Entropy of a four-state model with anisotropic exclusions on the square lattice

Each site of the infinite square lattice is in one of the states a, b, c, d. Neighbours along x may not form the pairs ad, bc, bd or cc, and neighbours along y may not form the pairs aa, ab or bc, in either order. All allowed configurations have weight 1. Bound κ = lim Z^(1/N), where Z sums these weights on a rectangle of N sites with free boundaries. The entropy per site is ln κ.

Bounds are rounded outwards (lower ones down, upper ones up). Gaps and percentages come from the printed numbers.

Let λₙ and μₙ be the growth factors of Z per row on an open strip and on a cylinder, with rows of n sites along y. Building Z column by column instead uses a matrix S that is symmetric, because the weights are mirror symmetric. Rayleigh's principle for S, with half of a strip as trial vector, gives κ^(n−m) ≥ λₙ/λₘ for odd m < n, and tr Sⁿ gives κⁿ ≤ μₙ for even n (Calkin–Wilf).

Each growth factor is the top eigenvalue of a transfer matrix T. Rows equivalent under spatial symmetry form one class. Entry (i, j) sums the weights of all rows of class j that can follow one of class i. Rows that are forbidden, or that nothing can follow, are left out.

Strip of 1, on a, b, c, d: T = [1 1 1 0; 1 1 0 0; 1 0 0 1; 0 0 1 1] has the characteristic factor x⁴ − 3x³ + 4x − 1, so λ₁ ≈ 2.3557.
Strip of 2, on ac, ad, bb, bd, cc, cd, dd: T = [1 1 0 1 0 1 0; 1 1 0 1 1 1 0; 0 0 1 0 0 0 0; 1 1 0 1 0 0 0; 0 2 0 0 0 0 1; 1 1 0 0 0 1 1; 0 0 0 0 1 2 1] has the characteristic factor x⁵ − 4x⁴ − 4x³ + 15x² + 4x − 2, so λ₂ ≈ 4.0105. Closing it changes nothing, so μ₂ = λ₂.
Cylinder of 3, on acc, acd, add, bbb, bbd, bdd, ccc, ccd, cdd, ddd: T = [0 2 1 0 0 1 0 0 1 0; 1 2 1 0 0 1 0 1 1 0; 1 2 1 0 0 1 1 2 1 0; 0 0 0 1 0 0 0 0 0 0; 0 0 0 0 1 0 0 0 0 0; 1 2 1 0 0 1 0 0 0 0; 0 0 3 0 0 0 0 0 0 1; 0 2 2 0 0 0 0 0 1 1; 1 2 1 0 0 0 0 1 2 1; 0 0 0 0 0 0 1 3 3 1] has the characteristic factor x⁸ − 7x⁷ − 11x⁶ + 80x⁵ + 13x⁴ − 142x³ − 28x² + 34x − 4, so μ₃ ≈ 6.9501.

Each eigenvalue lies between a Rayleigh quotient and the largest ratio (Tv)ᵢ/vᵢ of a positive vector (Collatz–Wielandt), and what follows uses those enclosures unrounded, or the exact values. The table takes the best m, and gives the least gap so far in ln κ over the entropy, Δ ≈ 0.653 per site. The time at n = 5 includes finding μ₅.
n | m | κ ≥ | κ ≤ | gap/Δ | time
2 | 1 | 1.7024 | 2.0027 | 25% | <0.01 s
3 | 1 | 1.8564 | – | 12% | <0.01 s
4 | 3 | 1.8681 | 1.9246 | 4.6% | <0.01 s
5 | 3 | 1.9078 | – | 1.3% | 0.01 s
6 | 3 | 1.9072 | 1.9210 | 1.1% | 0.06 s
7 | 5 | 1.9170 | – | 0.32% | 0.06 s
8 | 5 | 1.91685 | 1.92053 | 0.28% | 2 s
9 | 7 | 1.9194 | – | 0.090% | 2 s

Parity matters here: λ₃/λ₂ = 2.024 exceeds κ and μ₃^(1/3) = 1.908 is below κ. The trial vector may also weight the states a, b, c, d along each side of the strip: (4, 3, 5, 5) lifts √(λ₃/λ₁) from 1.8564 to 1.9190, and (4, 3, 4, 5) lifts √(λ₅/λ₃) from 1.90782 to 1.92040. Strips and cylinders with rows along x give 1.919 ≤ κ ≤ 1.940 up to n = 6.

Altogether 1.92040 ≤ κ ≤ 1.92053, so 0.652533 ≤ ln κ ≤ 0.652602. Averaging each interaction independently, like Pauling, gives κ ≈ 4 × 11/16 × 9/16 = 1.5469, whose logarithm lies 33% of Δ below the lower bound.